Classical spins with pseudo-dipolar and compass terms on the bcc lattice, with J₁, P₁ and K₂

The infinite bcc lattice consists of the integer points (x, y, z) with all three coordinates even or all odd, with metric R² = x² + y² + z². Each site has a classical unit vector S in three dimensions, and each pair of class 1 has the energy J₁ S·S′ + P₁(n·S)(n·S′) and each pair of class 2 has the energy K₂(n·S)(n·S′). For the separation (x, y, z) from S to S′, n is the shortest integer vector along it.

class | R² | example | pairs per site
1 | 3 | (0,0,0) to (1,1,1) | 4
2 | 4 | (0,0,0) to (2,0,0) | 3

Bound the ground-state energy per site, E₀, for (J₁, P₁, K₂) = (3, −1, −1), (−3, −1, 2), (−5, 3, −1) and (1, 2, 2).

Decimal bounds are rounded outwards (lower ones down, upper ones up). Gaps come from the printed bounds.

The Luttinger–Tisza method relaxes |S| = 1 on every site to ⟨|S|²⟩ = 1 on average. The energy is then a quadratic form in Fourier modes, so E₀ ≥ min λ(k), where λ is the lowest eigenvalue of Λ = ½ Σ M e^(ik·r), summed over the separations r, with M the matrix of a bond S·MS′. Here k·r = ux + vy + wz. The nonzero upper entries are
Λ(x,x) = 4J₁ cos u cos v cos w + 4P₁ cos u cos v cos w + K₂ cos 2u
Λ(x,y) = −4P₁ sin u sin v cos w
Λ(x,z) = −4P₁ sin u cos v sin w
Λ(y,y) = 4J₁ cos u cos v cos w + 4P₁ cos u cos v cos w + K₂ cos 2v
Λ(y,z) = −4P₁ cos u sin v sin w
Λ(z,z) = 4J₁ cos u cos v cos w + 4P₁ cos u cos v cos w + K₂ cos 2w

Symmetric points of the zone, with some exact eigenvalues, are:
k₁ = (0°, 0°, 0°): 4J₁ + 4P₁ + K₂ (×3)
k₂ = (180°, 0°, 0°): K₂ − 4J₁ − 4P₁ (×3)
k₃ = (90°, 90°, 0°): −4P₁ − K₂, K₂, 4P₁ − K₂
k₄ = (90°, 90°, 90°): −K₂ (×3)

For (3, −1, −1), the largest singular value of M is 3 in class 1 and 1 in class 2, so term by term E₀ ≥ −4·3 − 3·1 = −15.
In floating point, λ = 7, −9, −3, 1 at the symmetric points. The least found is −9, at k₂. A grid of N steps along each reciprocal period misses at most B(2π/N)²/8, where B sums bounds on Λ's second derivatives in those phases. With B = 27, the grids N = 8, 64, 8192 (refined only where needed, in interval arithmetic) each have the least λ = −9, and so prove E₀ ≥ −11.1, −9.033, −9.0001.
Collinear spins with periods (2,0,0), (0,2,0), (0,0,2), pointing along [0,0,1] at (0,0,0); [0,0,−1] at (1,1,1), have energies per site, coupling by coupling, of (−12, 4, −1) and E = −9. So −9.0001 ≤ E₀ ≤ −9. Relative to the size of the upper bound, the gaps were 67% (terms) and 0.0011% (Luttinger–Tisza, all from the grid and rounding).

For (−3, −1, 2), the largest singular value of M is 6 in class 1 and 2 in class 2, so term by term E₀ ≥ −4·6 − 3·2 = −30.
Here λ = −14, 18, −6, −2 at the symmetric points. The least found is −14, at k₁. With B = 42, the grids N = 8, 64, 8192 each have the least λ = −14, and so prove E₀ ≥ −17.3, −14.051, −14.0001, in 0.1 s.
Parallel spins along (0,−1,0) have energies (−12, −4, 2) and E = −14. So −14.0001 ≤ E₀ ≤ −14. The gaps were 114% (terms) and 0.00071% (Luttinger–Tisza, all from the grid and rounding).

For (−5, 3, −1), the largest singular value of M is 5 in class 1 and 1 in class 2, so term by term E₀ ≥ −4·5 − 3·1 = −23.
Here λ = −9, 7, −11, 1 at the symmetric points. The least found is −91/8, at k = (41.4°, 41.4°, 41.4°). With B = 51, the grids N = 8, 64, 8192 have the least λ = −11.3137, −11.3669, −11.3750, and so prove E₀ ≥ −15.3, −11.429, −11.3751, in 0.9 s. The eigenvector there is linearly polarized.
Noncoplanar spins, optimized in the 32-site cell with periods (4,4,0), (4,0,4), (0,4,4) (directions not listed), have energies (−6.9082, −4.2456, 0) and E ≤ −11.1538. So −11.3751 ≤ E₀ ≤ −11.1538. The gaps were 106% (terms) and 2.0% (Luttinger–Tisza).

For (1, 2, 2), the largest singular value of M is 7 in class 1 and 2 in class 2, so term by term E₀ ≥ −4·7 − 3·2 = −34.
Here λ = 14, −10, −10, −2 at the symmetric points. The least found is −10, at k₂ and k₃. With B = 48, the grids N = 8, 64, 512 each have the least λ = −10, and so prove E₀ ≥ −13.8, −10.058, −10.0010, in 7 s.
Collinear spins with periods (2,0,0), (0,2,0), (0,0,2), pointing along [0,0,−1] at (0,0,0); [0,0,1] at (1,1,1), have energies (−4, −8, 2) and E = −10. So −10.0010 ≤ E₀ ≤ −10. The gaps were 240% (terms) and 0.010% (Luttinger–Tisza, all from the grid and rounding).